Closed-form bounds for a C₁₃H₁₃ non-Kekulé triradical with one hexagon in the Hubbard model

The molecule is C₁₃H₁₃, with the SMILES [CH2]C(=C)c1ccc([CH2])c(C=C)c1[CH2]. Its 13 carbons, numbered in that order, have one π orbital each, and the 13 bonds are 1–2–3, 4–5–6–7–8, 9–10–11, 12–13, 2–4, 4–12, 7–9 and 9–12. The Hamiltonian is H = −t Σ hᵢⱼ + U Σ nᵢ↑nᵢ↓, where hᵢⱼ = Σσ (c†ᵢσ cⱼσ + h.c.) hops along a bond. Here t = 1 and U = 12, so energies are in units of t.

We bracket E₀, the lowest energy of this finite lattice model with 13 π electrons, from the bond graph and its spectrum. Working figures are rounded, while bounds come from interval arithmetic.

Bounds are rounded outwards (lower ones down, upper ones up), and working figures to the nearest. Gaps and percentages come from the printed bounds, and a percentage after “at least” is rounded down.

The graph is bipartite, with the eight atoms 1, 3, 4, 6, 8, 9, 11 and 13 on one sublattice and five on the other, so by Lieb's theorem the ground state has spin 3/2. Its adjacency matrix A has three zero eigenvalues, and the others are ±x, where y = x² solves y⁵ − 13y⁴ + 60y³ − 123y² + 112y − 36 = 0. So x = 2.37458, 1.81671, 1.41421, 1.15677 and 0.85019. Dropping the repulsion gives E₀ ≥ −2Σx ≥ −15.225.

Langer and Mattis's bound splits H − 39 by spin, into two copies of Tσ + 3Σsᵢ(nᵢσ − ½), where Tσ is one spin's hopping and sᵢ = 2nᵢ,−σ − 1 = ±1 is conserved. With s the diagonal matrix of those signs, each is at least −½tr√(A² + 9 − 3(As + sA)). Changing sign on one sublattice reverses only the last term, so by concavity it can be dropped:
E₀ ≥ 39 − tr√(A² + 9) ≈ 39 − 2(3.8260 + 3.5072 + 3.3166 + 3.2153 + 3.1181) − 3×3 = −3.9664, and the certified bound is E₀ ≥ −3.967.

Counting closed walks avoids the eigenvalues. From tr A² = 26, Jensen's inequality gives E₀ ≥ 39 − 13√(2 + 9) ≥ −4.117. The graph has 13 bonds, 18 two-bond paths, 23 three-bond paths, five three-armed stars and one 6-cycle, so tr A⁴ = 2×13 + 4×18 = 98 and tr A⁶ = 2×13 + 12×18 + 6×23 + 12×5 + 12×1 = 452. The Gauss rule with these moments of y = x² has nodes at the roots of 299y² − 1664y + 1074, 0.745 and 4.820, with weights 8.997 and 4.003. It can only overestimate √(y + 9), whose fourth derivative is negative, so E₀ ≥ −3.968, which recovers 99% of the 0.150 that Jensen lost.

For upper bounds, let the two spins fill the negative levels of −A with opposite staggered potentials ±Δ. At Δ = 5.8, with ω = √(x² + Δ²), each eigenvalue ±x contributes −x²/ω to the hopping energy and Δ/ω to the total staggered moment.

x | eigenvalues | ω | x²/ω | Δ/ω
2.37458 | 2 | 6.26727 | 0.89969 | 0.92544
1.81671 | 2 | 6.07786 | 0.54303 | 0.95428
1.41421 | 2 | 5.96992 | 0.33501 | 0.97154
1.15677 | 2 | 5.91423 | 0.22625 | 0.98069
0.85019 | 2 | 5.86198 | 0.12331 | 0.98943
0.00000 | 3 | 5.80000 | 0.00000 | 1.00000

The hopping energy is −4.25458, and the moment per atom is m = 0.972520. Each atom's double occupancy is (1 − mᵢ²)/4, and uneven moments only lower the total, so this spin-density wave's repulsion is at most 39(1 − m²) ≈ 2.11399, and E₀ ≤ −2.140. A self-consistent unrestricted determinant reaches −2.146, with |n↑ − n↓| = 0.99 (1, 3, 8, 11, 13), 0.97 (5, 6, 10) and 0.96 (2, 4, 7, 9, 12) on the atoms in brackets.

A product of singlets puts the six-electron ground state on the hexagon {4, 5, 6, 7, 9, 12} (at most −1.3998) and the two-electron one on 2–3 and 10–11 (6 − √40 = −0.3246 each), and leaves one electron on each of atoms 1, 8 and 13. The other five bonds average to zero, so E₀ ≤ −2.048.

With the unrestricted determinant, −3.967 ≤ E₀ ≤ −2.146, a gap of 85% of that state's binding energy from separate atoms. A matrix-product state of bond dimension 200 reaches −2.801, so at least 35% of that gap is on the upper side. Redoing the closed-form constructions at other U gives:

U | E₀ ≥ | ≤ spin-density wave | ≤ product of singlets | gap to the best of these
0.5 | −14.033 | −13.699 | −10.806 | 2.4%
1 | −12.955 | −12.212 | −9.724 | 6.1%
2 | −11.115 | −9.490 | −7.881 | 17%
4 | −8.449 | −5.892 | −5.325 | 43%
8 | −5.480 | −3.164 | −2.992 | 73%
16 | −3.082 | −1.613 | −1.552 | 91%